Is there a bond in the 11nσ state of BeHe⁵⁺?

An electron in ℝ³ has H = −½Δ − 4/r_A − 2/r_B in atomic units, with A and B fixed R apart. In ξ = (r_A+r_B)/R and η = (r_B−r_A)/R, the level that becomes 11n in the united atom, 11nσ, has axial angular momentum m = 0, no node in ξ and 10 nodes in η. With its energy E(R), does W = E + 8/R have a well, or dip under its limit at infinite R?

Bounds are rounded outwards (lower ones down, upper ones up), with distances after "good to" rounded up. The percentage and the limit on t come from the printed numbers, and are rounded down.

The levels 1sσ, 2pσ, … differ only in η nodes and never cross. At large R the first 10 go to A's n = 1 to 7 and B's n = 1 to 3, so 11nσ ends at −1/8 on B (in a tie B's state is lower, as it feels the larger neighbour), with n = 4 and parabolic numbers n₁ = 0, n₂ = 3. There W ≈ −1/8 + 4/R − 36/R² − 312/R³ (uncertified), which repels at long range through the charges 4 and 1 of the fragments.

With E = −2p²/R², 2r_Ar_B(H−E) is the sum of X = −∂(ξ²−1)∂ + p²(ξ²−1) − 6Rξ on ξ > 1 and Y = −∂(1−η²)∂ + p²(1−η²) − 2Rη on |η| < 1. X's lowest eigenvalue α and Y's eleventh β grow with p and cancel at the level, so 11nσ lies above a trial energy exactly when α + β > 0 there. On Laguerre and Legendre series, X and Y are diagonal plus a sum of squares. Dropping the squares beyond a cut gives exact floors under α and β, and zeroing the coefficients beyond it gives ceilings. At R = 65, cuts at N Laguerre and L Legendre terms give:
N | L | W ≥ | W ≤ | above −1/8?
2 | 14 | −0.7393 | −0.0382 | undecided
2 | 16 | −0.3528 | −0.0474 | undecided
2 | 18 | −0.2276 | −0.0587 | undecided
2 | 20 | −0.1438 | −0.0692 | undecided
2 | 23 | −0.0774 | −0.0737 | yes
3 | 23 | −0.0739 | −0.0737 | yes

By the virial theorem the product RE falls as R grows, with slope −⟨−½Δ⟩. So a floor under E at R keeps W ≥ −1/8 inwards as far as (RE + 8)/(−1/8). From R = 150:
E(150) ≥ −0.154, so RW ≥ 150×(−0.154) + 8 = −15.1, good to 121.
E(121) ≥ −0.161, so RW ≥ 121×(−0.161) + 8 = −11.481, good to 92.
E(92) ≥ −0.174, so RW ≥ 92×(−0.174) + 8 = −8.008, good to 65.
E(65) ≥ −0.197, so RW ≥ 65×(−0.197) + 8 = −4.805, good to 39.
E(39) ≥ −0.241, so RW ≥ 39×(−0.241) + 8 = −1.399, good to 12.
E(12) ≥ −0.157, so RW ≥ 12×(−0.157) + 8 = 6.116, which isn't negative.
These 6 steps (80 ms) prove W ≥ −1/8 for all R ≤ 150. They exclude neither a well above −1/8 nor one beyond 150. The 4/R alone would allow steps of 4/(1/8) ≈ 32; the first is 29, and the shortest but the last 26.

At R = 65, E ≤ −0.19687 lies at least 0.0718 under −1/8, which is at least 58.3% of the repulsion 8/65. Multiplying both charges by t and dividing R by t multiplies E by t² and the repulsion by t³, so 11nσ would dip under its limit for t < 0.583.